Free energy of the repulsive lattice gas on the square lattice with axial second neighbours

The infinite square lattice with axial second neighbours has a site at each integer (x,y). Bonds join sites that differ by (1,0), (0,1) or (2,0). Each site holds n = 0 or 1 particles. The Boltzmann weight has a factor (1/2)^(nᵢnⱼ) for each bond and (2/3)^nᵢ for each site. Z sums these weights on a box of N sites with free boundaries. Bound p = lim (ln Z)/N, which is −βf per site.

Bounds are rounded outwards (lower ones down, upper ones up). Gaps and percentages come from the printed numbers.

Give the states 0, 1 independent probabilities (7/9, 2/9) on every site. By Gibbs–Bogoliubov, p is at least any state's entropy plus its mean log weight, here 0.5297 + (4/27) ln(1/2) + (2/9) ln(2/3), so p ≥ 0.3369.

Order the sites by y, then x, and write the weight as a product of one factor W per site, which depends on that site and on a few earlier ones, its shield. Summing over the last site turns its W into a number R(shield), and so on backwards, so each site multiplies Z by between min R and max R. Moving a positive factor from some sites in one W to their translates in another leaves p unchanged, and can make R more even. Site 0 is the origin, and its shield is the first k of 1, 2, … = (−1,0), (−2,0), (0,−1), (2,−1), (1,−1), (3,−1), (4,−1), (5,−1), (−3,0), (6,−1), (−4,0), (7,−1).

With nothing moved, only the sites that interact with site 0 matter.
W = (1/2)^(n₀n₁ + n₀n₂ + n₀n₃) · (2/3)^n₀, so R(000) = 1 + 2/3 = 5/3, R(001) = R(010) = R(100) = 1 + 1/3 = 4/3, R(011) = R(101) = R(110) = 1 + 1/6 = 7/6, R(111) = 1 + 1/12 = 13/12.
Hence 13/12 ≤ e^p ≤ 5/3, and 0.080 ≤ p ≤ 0.511.

At k = 3, move factors from 1 to 0; 2 to 0; 3 to 0 and 1,2 to 0,1.
W = (1/2)^(n₀n₁ + n₀n₂ + n₀n₃) · (2/3)^n₀ · (13/15)^(n₀ − n₁) · (31/36)^(n₀ − n₂) · (17/19)^(n₀ − n₃) · (11/10)^(n₀n₁ − n₁n₂), so R(000) = 1.445, R(001) = 1.1176 + 0.2488 ≈ 1.366, R(010) = 1.420, R(011) = 1.442, R(100) = 1.436, R(101) = 1.28959 + 0.15787 ≈ 1.447, R(110) = 1.367, R(111) = 1.445.
Hence, rounding outwards, 1.366 ≤ e^p ≤ 1.448, and 0.311 ≤ p ≤ 0.371.

At k = 4, move factors from 1 to 0; 2 to 0; 3 to 0; 1,2 to 0,1 and 2,3 to 0,4.
W = (1/2)^(n₀n₁ + n₀n₂ + n₀n₃) · (2/3)^n₀ · (15/17)^(n₀ − n₁) · (11/13)^(n₀ − n₂) · (7/8)^(n₀ − n₃) · (15/14)^(n₀n₁ − n₁n₂) · (23/22)^(n₀n₄ − n₂n₃), so R(0000) = 1.436, R(0001) = 1 + 0.455 = 1.455, R(0010) = 1.143 + 0.249 = 1.392, R(0011) = 1.403, R(0100) = 1.439, R(0101) = 1.451, R(0110) = 1.433, R(0111) = 1.439, R(1000) = 1.398, R(1001) = 1.410, R(1010) = 1.446, R(1011) = 1.453, R(1100) = 1.396, R(1101) = 1.403, R(1110) = 1.446, R(1111) = 1.450.
Hence, rounding outwards, 1.391 ≤ e^p ≤ 1.456, and 0.330 ≤ p ≤ 0.376.

Next, arbitrary moved factors are optimized for each side separately, the lower one by a local search. The upper bound is then the Markov entropy decomposition, which replaces the entropy per site by that of a site given its shield. Gaps are relative to Δ = p + 0.0294, the gain over uniformly random states, which is 0.385 at the midpoint of the best bounds.
k | shield states | p ≥ | p ≤ | gap/Δ | time
3 | 8 | 0.349 | 0.367 | 4.7% | 0.2 s
4 | 16 | 0.351 | 0.366 | 3.9% | 0.2 s
5 | 32 | 0.3537 | 0.3571 | 0.88% | 0.2 s
6 | 64 | 0.3550 | 0.3566 | 0.42% | 0.2 s
8 | 256 | 0.35586 | 0.35624 | 0.099% | 0.3 s
10 | 1,024 | 0.35594 | 0.35613 | 0.049% | 2 s
12 | 4,096 | 0.355987 | 0.356038 | 0.013% | 40 s

Adding (1,−1) at k = 5 divides the gap by 4.4, while adding (2,−1) at k = 4 removes 17% of it. The Bethe approximation, 0.35697, lies 0.24% of Δ above the best upper bound. At k = 8, the upper bound is 0.511 with nothing moved, 0.3907 with one-site factors, 0.35671 with pairs and 0.35624 with triples, as with all factors.

The local distribution that attains the k = 12 upper bound has, uncertified, ⟨nᵢnⱼ⟩ = 0.034 and ⟨nᵢ⟩ = 0.227, against 0.049 and 0.222 in the product state. With the weight (2/3)^(nᵢ) changed to w^(nᵢ), the bounds on p are these.
w | product state ≥ | k = 8 ≥ | k = 8 ≤
1/3 | 0.211 | 0.221854 | 0.221955
1/2 | 0.279 | 0.29465 | 0.29488
3/5 | 0.315 | 0.33249 | 0.33281
2/3 | 0.336 | 0.35586 | 0.35624
3/4 | 0.363 | 0.38331 | 0.38377
4/5 | 0.377 | 0.39896 | 0.39946
7/8 | 0.398 | 0.42140 | 0.42197